Contact forces on a line: energy bounds for AABB and AAABB with masses 6 : 1

Particles on a continuous line, at zero total momentum, have H = Σpᵢ²/2mᵢ − Σgᵢⱼ δ(xᵢ − xⱼ), with ħ = 1, masses m_A = 6 and m_B = 1, and couplings g_AA = 2, g_AB = 3 and g_BB = 0. Like particles are bosons. Bound the bottom E of the spectrum of AABB and AAABB, and test its stability.

Bounds given as decimals are rounded outwards (lower ones down, upper ones up), and decimal values of ε down. Percentages come from the printed numbers.

Pairs. If the kinetic energy is shared out as Σaᵢⱼpᵢⱼ², with pᵢⱼ conjugate to xᵢ − xⱼ, each attractive pair contributes at least −g²/4a. With μ the reduced mass, the naive a = 1/[2μ(N − 1)], for N particles, drops the pairs' overall motion, and Hall and Post's a = (mᵢ + mⱼ)/(2μΣm) does not. Their optimized version also mixes spectators' momenta into each pᵢⱼ (particles are numbered alphabetically). Percentages are gaps to the best upper bound, relative to its size.
For AABB, the attractive pairs AA and AB get a = (1/18, 7/36) and E ≥ −18 + 4 × (−81/7) = −450/7 (104%), or a = (1/7, 7/24) and E ≥ −7 + 4 × (−54/7) = −265/7 (20%). With p₁₂ = (p₁ − p₂)/2 and p₁₃ = (p₁ − p₃)/2 + (44/135)p₂ + (17/45)p₄, the shares can be a = (0.1273, 0.3244), rounded down, and E ≥ −35.60 (13%).
For AAABB, the attractive pairs AA and AB get a = (1/24, 7/48) and E ≥ 3 × (−24) + 6 × (−108/7) = −1152/7 (114%), or a = (1/10, 49/240) and E ≥ 3 × (−10) + 6 × (−540/49) = −4710/49 (25%). With p₁₂ = (p₁ − p₂)/2 and p₁₄ = (p₁ − p₄)/2 + (9/28)(p₂ + p₃) + (5/14)p₅, the shares can be a = (0.091874, 0.22622), rounded down, and E ≥ −92.33 (20%).

Orderings. Cut space into the orderings of the particles, and split each contact's g into shares y and y′ for the two orderings that meet there. In one ordering, give the particles numbers u that step up by y from left to right. Completing the squares |∂ᵢΨ + 2mᵢuᵢΨ|², with Σmu shifted to 0, absorbs those shares and leaves the energy ε = −2[Σmu² − (Σmu)²/Σm], so E ≥ min ε. One choice is y = g/2. Another is Barta's, 2mᵢuᵢ = −∂ᵢ ln ψ for ψ = exp(−Σκᵢⱼ|xᵢ − xⱼ|) with κ = μg, and then ε is ψ's local energy. Mirror images are counted together.
For AABB, κ = 6 (AA), 18/7 (AB) and 0 (BB).
ordering | ε for y = g/2 | 2mu from ψ | its ε
AABB | −138/7 | −78/7, 6/7, 36/7, 36/7 | −258/7
ABAB | −495/7 | −78/7, 0, 6, 36/7 | −186/7
ABBA | −54 | −78/7, 0, 0, 78/7 | −1014/49
BAAB | −22 | −36/7, −6, 6, 36/7 | −1590/49
Halving is limited by ABAB, where u = (0, 3/2, 3, 9/2) and E ≥ −2[153/2 − 24²/14] = −495/7 (124%). Barta's choice is limited by AABB, and gives E ≥ −258/7 (17%).
For AAABB, κ = 6 (AA), 18/7 (AB) and 0 (BB).
ordering | ε for y = g/2 | 2mu from ψ | its ε
AAABB | −93/2 | −120/7, −36/7, 48/7, 54/7, 54/7 | −4416/49
AABAB | −663/5 | −120/7, −36/7, 18/7, 12, 54/7 | −3516/49
AABBA | −213/2 | −120/7, −36/7, 18/7, 18/7, 120/7 | −2832/49
ABAAB | −1249/10 | −120/7, −18/7, 0, 12, 54/7 | −3408/49
ABABA | −225 | −120/7, −18/7, 0, 18/7, 120/7 | −2724/49
BAAAB | −49 | −54/7, −12, 0, 12, 54/7 | −4092/49
Halving is limited by ABABA, where u = (0, 3/2, 3, 9/2, 6) and E ≥ −2[585/2 − 60²/20] = −225 (192%). Barta's choice is limited by AAABB, and gives E ≥ −4416/49 (17%).

Best shares. Maximizing min ε, with y + y′ ≥ g at each contact, is a convex problem, whose solution is rounded here. The last column compares its multipliers with the orderings' probabilities in the best one-term trial state, each rounded so that they add up to 1. For AABB:
ordering | y | ε | probability
AABB | 1, 2.235, 0 | −31.65 | 0.362 / 0.337
ABAB | 0.967, 0.765, 1.852 | −31.66 | 0.261 / 0.275
ABBA | 1.148, 0, 1.148 | −31.63 | 0.047 / 0.058
BAAB | 2.033, 1, 2.033 | −31.67 | 0.330 / 0.330
So E ≥ −31.67, and with six decimals in y, E ≥ −31.66 (0.48%, 0.06 s).
For AAABB:
ordering | y | ε | probability
AAABB | 1, 1, 2.849, 0 | −77.34 | 0.280 / 0.254
AABAB | 1, 1.588, 0.151, 2.405 | −77.35 | 0.176 / 0.177
AABBA | 1, 1.759, 0, 0.595 | −77.32 | 0.060 / 0.072
ABAAB | 0.348, 1.412, 1, 2.519 | −77.33 | 0.192 / 0.204
ABABA | 0.481, 1.241, 1.241, 0.481 | −77.33 | 0.034 / 0.041
BAAAB | 2.652, 1, 1, 2.652 | −77.35 | 0.258 / 0.252
So E ≥ −77.35, and with six decimals in y, E ≥ −77.34 (0.49%, 0.04 s).

Upper bounds. The state exp(−Σ c × gap between neighbours) is continuous if each rate c depends only on the two groups that the gap separates, and an ordering then has weight Π1/c, as does its mirror image.
For AABB, ψ has c = 78/7 (A|ABB), 36/7 (B|AAB), 72/7 (AA|BB) and 78/7 (AB|AB), and the weighted mean of its ε gives E ≤ −31.32. Rates (12, 5, 9.8, 12) give −31.43, and a sum of six such terms gives −31.51 (2.1 s).
For AAABB, ψ has c = 120/7 (A|AABB), 54/7 (B|AAAB), 156/7 (AA|ABB), 138/7 (AB|AAB) and 108/7 (BB|AAA), and the weighted mean of its ε gives E ≤ −76.47. Rates (18, 7.3, 23, 20, 14) give −76.74, and a sum of six such terms gives −76.96 (1.1 s).

Result. The same method bounds the fragments, whose energies are the break-up thresholds. For AABB, −31.66 ≤ E ≤ −31.51. The thresholds obey E(AAB) ≥ −18.66, E(ABB) ≥ −7.76, E(AB) + E(AB) ≥ −7.72 and E(BB) + E(AA) ≥ −6.00, so AABB is stable by at least 12. For AAABB, −77.34 ≤ E ≤ −76.96. The thresholds obey E(AAAB) ≥ −50.31, E(AABB) ≥ −31.66, E(AAA) + E(BB) ≥ −24.00 and E(AAB) + E(AB) ≥ −22.52, and the rest are no lower than the last, so AAABB is stable by at least 26.